Ground-state bootstrap of an anharmonic well in a magnetic field

A spinless particle of unit mass and charge moves in ℝ², with ħ = 1, in a uniform field B = 2 across the plane. H = ½(p − A)² + V, with A = ½B(−y, x) and
  V = 0.5(x² + y²) + 0.25(x²y − y³/3) + 0.25(x⁴ + y⁴).
Bound the ground energy E₀ on both sides.

Bounds, including those on V and trial energies, are rounded outwards (lower ones down, upper ones up). Widths, growth factors and percentages come from the printed numbers, and keep two significant digits.

Expanded,
  H = 0.5p_x² + 0.5p_y² − xp_y + yp_x + 0.25x⁴ + 0.25y⁴ + 0.25x²y − (1/12)y³ + x² + y².
Means are averaged over the symmetry x → −x with complex conjugation. The equations of motion are
  i[H, x] = p_x + y
  i[H, y] = p_y − x
  i[H, p_x] = p_y − x³ − 0.5xy − 2x
  i[H, p_y] = −p_x − y³ − 0.25x² + 0.25y² − 2y
and stationarity gives
  O = x: ⟨p_x⟩ + ⟨y⟩ = 0
  O = p_y: −⟨p_x⟩ − ⟨y³⟩ − 0.25⟨x²⟩ + 0.25⟨y²⟩ − 2⟨y⟩ = 0
  O = xy: ⟨xp_y⟩ + ⟨yp_x⟩ − ⟨x²⟩ + ⟨y²⟩ = 0
  O = xp_x: ⟨p_x²⟩ + ⟨xp_y⟩ + ⟨yp_x⟩ − ⟨x⁴⟩ − 0.5⟨x²y⟩ − 2⟨x²⟩ = 0
  O = yp_y: ⟨p_y²⟩ − ⟨xp_y⟩ − ⟨yp_x⟩ − ⟨y⁴⟩ − 0.25⟨x²y⟩ + 0.25⟨y³⟩ − 2⟨y²⟩ = 0
No operator lowers the ground energy, so ⟨O†[H, O]⟩ ≥ 0:
  O = x − iy: −⟨xp_y⟩ + ⟨yp_x⟩ + ⟨x²⟩ + ⟨y²⟩ + 1 ≥ 0
  O = p_x + ip_y: −⟨p_x²⟩ − ⟨p_y²⟩ + ⟨x³p_y⟩ − ⟨y³p_x⟩ − 0.25⟨x²p_x⟩ + 0.5⟨xyp_y⟩ + 0.25⟨y²p_x⟩ + 2⟨xp_y⟩ − 2⟨yp_x⟩ + 1.5⟨x²⟩ + 1.5⟨y²⟩ + 2 ≥ 0
  O = p_x − ip_y: ⟨p_x²⟩ + ⟨p_y²⟩ − ⟨x³p_y⟩ + ⟨y³p_x⟩ + 0.25⟨x²p_x⟩ − 0.5⟨xyp_y⟩ − 0.25⟨y²p_x⟩ − 2⟨xp_y⟩ + 2⟨yp_x⟩ + 1.5⟨x²⟩ + 1.5⟨y²⟩ + 2 ≥ 0
  O = p_x − ix: −⟨p_x²⟩ + ⟨xp_y⟩ − ⟨yp_x⟩ − ⟨x⁴⟩ − 0.5⟨x²y⟩ − 0.5⟨x²⟩ + 0.25⟨y⟩ + 1.5 ≥ 0
  O = p_y − iy: −⟨p_y²⟩ + ⟨xp_y⟩ − ⟨yp_x⟩ − ⟨y⁴⟩ − 0.25⟨x²y⟩ + 0.25⟨y³⟩ − 0.5⟨y²⟩ − 0.25⟨y⟩ + 1.5 ≥ 0
Products of x and p are Weyl-ordered.

The lowest Landau level and V ≥ −0.001, which a sum of squares proves, give E₀ ≥ 0.999. With mixed moments, H equals 1.46 + v†Gv, where the positive pivots of G's Gaussian elimination show that it is a sum of squares:
  v = (ip_y, p_x, y², x², y, ix, 1), G = [0.5, 0.33, −0.03, 0.08, 0.76, −0.5, −0.018; 0.33, 0.5, 0, 0, 0.5, −0.76, 0; −0.03, 0, 0.25, 0, −1/24, 0, −0.082; 0.08, 0, 0, 0.25, 0.125, 0, −0.082; 0.76, 0.5, −1/24, 0.125, 1.164, −0.76, −0.03; −0.5, −0.76, 0, 0, −0.76, 1.164, 0; −0.018, 0, −0.082, −0.082, −0.03, 0, 0.06], pivots ≈ 0.50, 0.28, 0.25, 0.23, 0.0087, 0.0081, 0.0062
So E₀ ≥ 1.46.

By themselves, squares O†O with O above weight 2 add nothing, since their leading terms can't cancel. They count in the rows that impose both ⟨O†O⟩ ≥ 0 and ⟨O†[H, O]⟩ ≥ 0. The weights are 1 for x and y and 2 for each momentum. The table has the least and greatest ⟨H⟩ that the constraints allow, for all O up to a weight, from exactly checked semidefinite duals. The width between them is relative to E₀ − min V ≈ 1.56.

constraints | free moments | lower | upper | width | seconds
squares only | 16 | 1.471 | none | — | 0.01
both, weight 2 | 13 | 1.471 | 1.74 | 0.17 | 0.04
both, weight 3 | 27 | 1.56346 | 1.5690 | 0.0036 | 0.09
both, weight 4 | 43 | 1.5637898 | 1.563818 | 1.8×10⁻⁵ | 0.3
both, weight 5 | 70 | 1.56379086 | 1.56379089 | 1.9×10⁻⁸ | 2

A trial state with 46 oscillator states a mode gives E₀ ≤ 1.56379087. With constraints left out at weight 3, each bound's distance from the opposite end of the best interval, [1.56379086, 1.56379087], grows by the factor in brackets:

restriction | lower | upper
momenta appear in no product | 1.5599 (×12) | 1.73 (×32)
no O above weight 2 mixes variables | 1.56291 (×2.7) | 1.5708 (×1.3)
⟨O†[H, O]⟩ ≥ 0 only to weight 2, stationarity kept | 1.471 (×280) | 1.74 (×34)
⟨O†O⟩ only to weight 2 | 1.471 (×280) | 1.73 (×32)

With ⟨H⟩ at most the trial state's energy, the constraints bound other means, beside uncertified values.

mean of | certified at weight 3 | an optimum with squares only
L = xp_y − yp_x | [0.0016, 0.0031] | 0 within 10⁻⁴
x² + y² | [0.5945, 0.5963] | 0.66
y | [−0.0047, −0.0021] | 0 within 10⁻⁴
x² − y² | [−0.0012, 0.0014] | 0 within 10⁻⁴
(x² + y²)² | [0.6863, 0.6939] | 0.43

The trial states (x + iy)ᵐ exp(−(x² + y²)/4v) have energies
  m = 0: 0.25/v + 2v + 1.5v² ≤ 1.569 at v = 0.29
  m = 1: 0.5/v − 1 + 4v + 4.5v² ≤ 2.259 at v = 0.28
At B = 0, weight 3 and a trial state put the ground energy in [1.23966, 1.24042], so the diamagnetic shift is in [0.323370, 0.324131]. Keeping the zero-field state adds B²⟨x² + y²⟩/8 ≈ 0.3559, which is 9.8% above the shift's upper bound. In other fields, at weight 3:

B | E₀ | ⟨xp_y − yp_x⟩
1 | [1.3263, 1.3348] | [−0.0010, 0.0071]
3 | [1.9036, 1.9070] | [0.0013, 0.0091]
4 | [2.3050, 2.3071] | [0.0014, 0.0087]